Resonant atoms and molecules on the Union Jack lattice at filling 2

Each site of the infinite Union Jack lattice (a square lattice of A sites, with a B site in every square joined to its corners) holds any number of atoms a and molecules b, with n = n_a + 2n_b. An A site (1/2 of all) has 4 square bonds and 4 diagonal bonds, and a B site has 4 diagonal bonds.
H = −Σ_square K_ij − 2 Σ_diagonal K_ij + Σ u_i, with K_ij = a_i†a_j + ½b_i†b_j + h.c. and u = 50n(n − 1) − 25(b†a² + h.c.).
Bound e, the lowest energy per site at mean density ⟨n⟩ = 2.

Bounds and percentage ranges are rounded outwards (lower ends down, upper ends up). Gaps and other percentages come from the printed numbers.

Anderson's bound writes H as a sum of overlapping cluster Hamiltonians h, each at least its lowest level. A chemical potential handles the density: replacing u by v = u − 110n shifts e by −220. Each h conserves N = Σ n, so small N can be diagonalized (levels at or near the minimum are rounded down, to certified floors). For the tail of large N, h is bounded by a sum of one-site floors, since ±K_ij ≤ n_i + n_j, and b†a² + h.c. ≤ 4n_b + ¼n_a(n_a − 1) gives u ≥ −(375/4)n + (175/4)n².
A square bond has h = −K₁₂ + (1/12)(v₁ + v₂). For N = 0…8 the lowest levels are 0, −10.167, −18.846, −23.448, −26.3528, −22.718, −16.556, −5.71, 8.1. For whole n the floor is (175/48)n² − (863/48)n ≥ 10n − 643/12 on each end, so h ≥ 10N − 643/6, which is at least −17.1667 from N = 9 on.
A diagonal bond, from A to B, has h = −2K₁₂ + (1/6)v₁ + ¼v₂. For N = 0…7 the lowest levels are 0, −27.917, −46.811, −58.556, −65.4591, −56.444, −40.681, −15.724. For whole n the floor is (175/24)n² − (863/24)n ≥ 30n − 147.5 on A and 10.9375n² − 52.9375n ≥ 30n − 156.75 on B, so h ≥ 30N − 304.25, which is at least −64.25 from N = 8 on.
So e ≥ 220 − 26.3528 + 2 × (−65.4591) ≥ 62.729.

Trial states bound e from above. The best Gutzwiller product of one-site states that was found has n = 2 on A, and n = 2 on B. On-site energy 64.645 and hopping 0 give e ≤ 64.645. Products of clusters of 2 sites, holding 1/4 of the diagonal bonds, give 64.572. Those of 3 sites, holding 1/6 of the square bonds and 1/3 of the diagonal bonds, give 64.540. A pair gas starts from n = 2 everywhere, each site in its lowest state, with energy 64.6447. Exciting a bond to the normalized first-order correction to its two sites costs Δ = 113.46, with matrix element τ = 2.0251 and 4.0502 on square and diagonal bonds. Let ψ be the square root of a distribution that excites disjoint bonds with weight y² each, y = 0.018 and 0.035. As ψ ≥ 0 and no off-diagonal element of H is positive, other hops can be dropped, and a bond that is excited with probability w adds at most w(Δ − 2τ/y). The monomer–dimer recursion gives w ≥ 0.00032013 and 0.0012130. With 1 and 2 bonds per site that adds at most −0.3219, so e ≤ 64.323.

In the table, a cluster's bonds first have equal weights within a class, each with its share of its ends. Then each u, n and bond gets its own weight. The chemical potential is optimized for every entry. Sectors up to the listed N are certified one by one, on symmetric states, which hold the lowest level by Perron–Frobenius. An asterisk means that the tail's floor is reached, so a higher N could do better. Gaps from the reweighted bounds to 64.323 are relative to T = 0.634, the size of the retained hopping energy in the pair gas.
clusters | sites | N ≤ | states in the largest sector | e ≥ (equal) | e ≥ (reweighted) | gap | seconds
bonds | 2, 2 | 18 | 385 | 62.730 | 62.745 | 249% | 0.5
pairs of adjacent bonds of one class | 3, 3, 3 | 14 | 1124 | 63.349 | 63.533* | 125% | 1
triangles | 3 | 14 | 1124 | 63.568 | 63.568 | 119% | 0.3
two triangles on one bond | 4, 4 | 18 | 27742 | 63.806 | 63.879* | 70% | 16

For the two triangles on one bond, leaving the weights of n, of u or of the bonds unoptimized gives 63.812, 63.807 or 63.825. With all weights free, also making equivalent sites agree on every P(n) up to n = 5 gives 63.891. Thus 63.891 ≤ e ≤ 64.323, and the Gutzwiller bound is too high by 50% to 119% of T.

With the hopping scaled by s, using reweighted triangles:
s | e ≥ | Gutzwiller e ≤
1/4 | 64.585 | 64.645
1/2 | 64.398 | 64.645
3/4 | 64.066 | 64.645
5/4 | 62.877 | 64.645
3/2 | 61.964 | 64.645
2 | 59.348 | 64.539
As e is concave in s, the true hopping energy at s = 1 is at least (61.964 − 64.323)/0.5 = −4.718 and at most (64.323 − 64.585)/0.75 < −0.349.